Five pairs in 10 levels of a triaxial oscillator, with repulsive pairing

A grain has 10 twofold levels at ε₁, …, ε₁₀ = 0, 0.5, 1.4, 4.3, 4.7, 5.2, 5.7, 6.2, 7.1, 9. With b_i† creating a pair in level i and n_i = b_i†b_i = 0 or 1, H = Σ 2ε_i n_i − Σ G_ij b_i†b_j, where G_ij = −0.5 for all i and j. Bound the lowest energy E of 10 electrons that are all paired (252 states).

After allowing for any numerical error, bounds are rounded outwards (lower ones down, upper ones up). Gaps come from the printed numbers.

The best single filling of five levels gives E ≤ 21.8 + 2.5 = 24.3. Second-order perturbation theory lowers that by 0.5²/1 + 0.5²/1.8 + 0.5²/2 + 0.5²/2.8 + … (25 terms) ≈ 1.235, to 23.065, which the bounds below show to be under E. ⟨H⟩ is linear in the positive matrix P_ij = ⟨b_i†b_j⟩ of trace 5, and a single pair's energies are ≥ 0.23, 1.37, 3.26, 8.80, …, so E ≥ 5·0.23 = 1.15. Yang's cap of 5·6/10 = 3 on P's eigenvalues gives E ≥ 3·0.23 + 2·1.37 ≥ 3.43.

Projected BCS gives E ≤ 23.6923 and diagonalization gives E ≤ 23.6491, a gain of 0.6509 on the single filling, and gaps are shares of that. Minimizing ⟨H⟩ under more and more conditions that every state obeys (⪰ 0 marks a Gram matrix) gives lower bounds:
(1) P ⪰ 0, ⟨n_i⟩ ≤ 1 and Σ⟨n_i⟩ = 5 (55 moments, 20 ms): E ≥ 21.7999, gap 284%. This optimum has |P(1,2)| = 0.46, above √((1 − ⟨n₁⟩)(1 − ⟨n₂⟩)) = √((1 − 1.00)(1 − 1.00)), which (2) forbids.
(2) Holes, ⟨b_i b_j†⟩ ⪰ 0 (55 moments, 30 ms): E ≥ 23.6402, gap 1.4%.
(3) Positive density matrices for all 45 sets of two levels (100 moments, 0.1 s): E ≥ 23.6402, no gain to these digits.
(4) ⟨n_i n_j⟩ ⪰ 0 and Σ_j ⟨n_i n_j⟩ = 5⟨n_i⟩ (100 moments, 0.2 s): E ≥ 23.6402, no gain to these digits. This optimum violates (5), with the eigenvalue −0.0040 at k = 6.
(5) The 20 matrices ⟨m b_i†b_j + (1 − m) b_j b_i†⟩ ⪰ 0, with m = n_k or 1 − n_k and i, j ≠ k (100 moments, 0.2 s): E ≥ 23.6417, gap 1.1%.
(6) Both halves of (5) separately, with Σ_(k≠i,j) ⟨n_k b_i†b_j⟩ = 4 P_ij for i ≠ j (460 moments, 0.3 s): E ≥ 23.6451, gap 0.61%.
At (5), dropping (2) gives 23.5961, (3) gives 23.6402 and (4) gives 23.6417.

Some of the moments at some of these optima (uncertified), beside the trial states':
optimum | (1) | (2) | (4) | (6) | projected BCS | diagonalization
⟨n₁⟩ | 1.00 | 1.00 | 1.00 | 1.00 | 1.00 | 1.00
⟨n₂⟩ | 1.00 | 1.00 | 1.00 | 1.00 | 1.00 | 1.00
⟨n₃⟩ | 1.00 | 0.99 | 0.99 | 0.99 | 0.99 | 0.99
⟨n₄⟩ | 1.00 | 0.96 | 0.96 | 0.96 | 0.97 | 0.96
⟨n₅⟩ | 1.00 | 0.93 | 0.93 | 0.93 | 0.96 | 0.93
⟨n₆⟩ | 0.00 | 0.07 | 0.07 | 0.07 | 0.03 | 0.07
⟨n₇⟩ | 0.00 | 0.03 | 0.03 | 0.03 | 0.02 | 0.03
⟨n₈⟩ | 0.00 | 0.01 | 0.01 | 0.01 | 0.01 | 0.01
⟨n₉⟩ | 0.00 | 0.01 | 0.01 | 0.01 | 0.01 | 0.01
⟨n₁₀⟩ | 0.00 | 0.004 | 0.004 | 0.004 | 0.004 | 0.004
P(5,1) | −0.18 | 0.01 | 0.01 | 0.01 | 0.01 | 0.01
P(5,4) | −0.42 | 0.05 | 0.05 | 0.04 | 0.03 | 0.04
P(5,6) | 0.00 | −0.22 | −0.22 | −0.21 | −0.13 | −0.21
P(5,7) | 0.00 | −0.11 | −0.11 | −0.11 | −0.10 | −0.11
P(5,10) | 0.00 | −0.03 | −0.03 | −0.03 | −0.04 | −0.03
P's top eigenvalue | 1.49 | 1.14 | 1.14 | 1.13 | 1.11 | 1.12

In all, E is 23.6451 to 23.6491, with the lower bound from step (6), whose own certificate isn't printed. Other sectors are bounded by separate runs of step (6) and of the trial states. A single electron added to level 6 blocks it and brings ε = 5.2, for an energy of 29.0140 to 29.0169, while 5 pairs have 23.6451 to 23.6491 and 6 have 34.5483 to 34.5531. The first minus the mean of the other two, an odd–even difference, is −0.0871 to −0.0798, so this odd state lies below the paired states' mean.